Does a sum of classical squares stay positive?

(a) On the line, with [x, p] = i, let H be the Weyl-ordered operator with the symbol h = (x²/2 + p² − 3)² + x². Prove or refute the claim H ≥ 0, and enclose E₀, the infimum of ⟨H⟩.
(b) As in (a), with h = (x²/2 + p² − 3)² + 4x².

Bounds are rounded outwards (lower ones down, upper ones up). Gaps and percentages come from the rounded numbers as printed.

(a) Expanded, h = x⁴/4 + x²p² + p⁴ − 2x² − 6p² + 9. Weyl ordering turns x²p² into px²p − 1/2. So H = p⁴ + px²p − 6p² + (1/4)x⁴ − 2x² + 17/2.

H is real, so take ψ real. Products are reduced by parts: ∫fψψ′ = −½∫f′ψ², ∫fψ′ψ″ = −½∫f′ψ′² and ∫fψψ″ = ∫(½f″ψ² − fψ′²).

The squares
  ‖ψ″ − (1/2)x²ψ + (151/50)ψ‖² = ⟨p⁴ + px²p − (151/25)p² + (1/4)x⁴ − (151/50)x² + 20301/2500⟩
  (1/25)‖ψ′ + (17/4)xψ‖² = ⟨(1/25)p² + (289/400)x² − 17/100⟩
  (119/400)‖xψ‖² = ⟨(119/400)x²⟩
add up to ⟨H − 687/1250⟩, so E₀ ≥ 687/1250 > 0.54.

The state e^(−x²) has ⟨p⁴⟩ = 3, ⟨px²p⟩ = 3/4, ⟨p²⟩ = 1, ⟨x⁴⟩ = 3/16 and ⟨x²⟩ = 1/4, so E₀ ≤ 3 + 3/4 − 6 + 3/64 − 1/2 + 17/2 = 371/64 < 5.80.

The state (1 − x²)e^(−3x²/8) has ⟨p⁴⟩ = 363/64, ⟨px²p⟩ = 41/12, ⟨p²⟩ = 49/24, ⟨x⁴⟩ = 356/27 and ⟨x²⟩ = 22/9, so E₀ ≤ 363/64 + 41/12 − 49/4 + 89/27 − 44/9 + 17/2 = 6473/1728 < 3.75.

So 0.54 ≤ E₀ ≤ 3.75, a gap of 111% of |E₀|. Numerically (uncertified) E₀ ≈ 2.893. On the same scale the lower bound misses it by 81%, and the upper bounds 5.80 and 3.75 by 100% and 30%. The claim holds here. It can fail: the symbol x²p² gives px²p − 1/2, whose infimum is −1/4.

(b) Expanded, h = x⁴/4 + x²p² + p⁴ + x² − 6p² + 9. So H = p⁴ + px²p − 6p² + (1/4)x⁴ + x² + 17/2.

The squares
  ‖ψ″ − (1/2)x²ψ + (153/50)ψ‖² = ⟨p⁴ + px²p − (153/25)p² + (1/4)x⁴ − (153/50)x² + 20909/2500⟩
  (3/25)‖ψ′ + (67/12)xψ‖² = ⟨(3/25)p² + (4489/1200)x² − 67/100⟩
  (383/1200)‖xψ‖² = ⟨(383/1200)x²⟩
add up to ⟨H − 504/625⟩, so E₀ ≥ 504/625 > 0.80.

The state e^(−x²) has ⟨p⁴⟩ = 3, ⟨px²p⟩ = 3/4, ⟨p²⟩ = 1, ⟨x⁴⟩ = 3/16 and ⟨x²⟩ = 1/4, so E₀ ≤ 3 + 3/4 − 6 + 3/64 + 1/4 + 17/2 = 419/64 < 6.55.

The state (1 − 5x²/8)e^(−9x²/16) has ⟨p⁴⟩ = 108459/18688, ⟨px²p⟩ = 419/292, ⟨p²⟩ = 2037/1168, ⟨x⁴⟩ = 4784/5913 and ⟨x²⟩ = 212/657, so E₀ ≤ 108459/18688 + 419/292 − 6111/584 + 1196/5913 + 212/657 + 17/2 < 5.80.

So 0.80 ≤ E₀ ≤ 5.80, a gap of 87% of |E₀|. Numerically (uncertified) E₀ ≈ 5.780. On the same scale the lower bound misses it by 86%, and the upper bounds 6.55 and 5.80 by 13% and 0.35%. The claim holds here.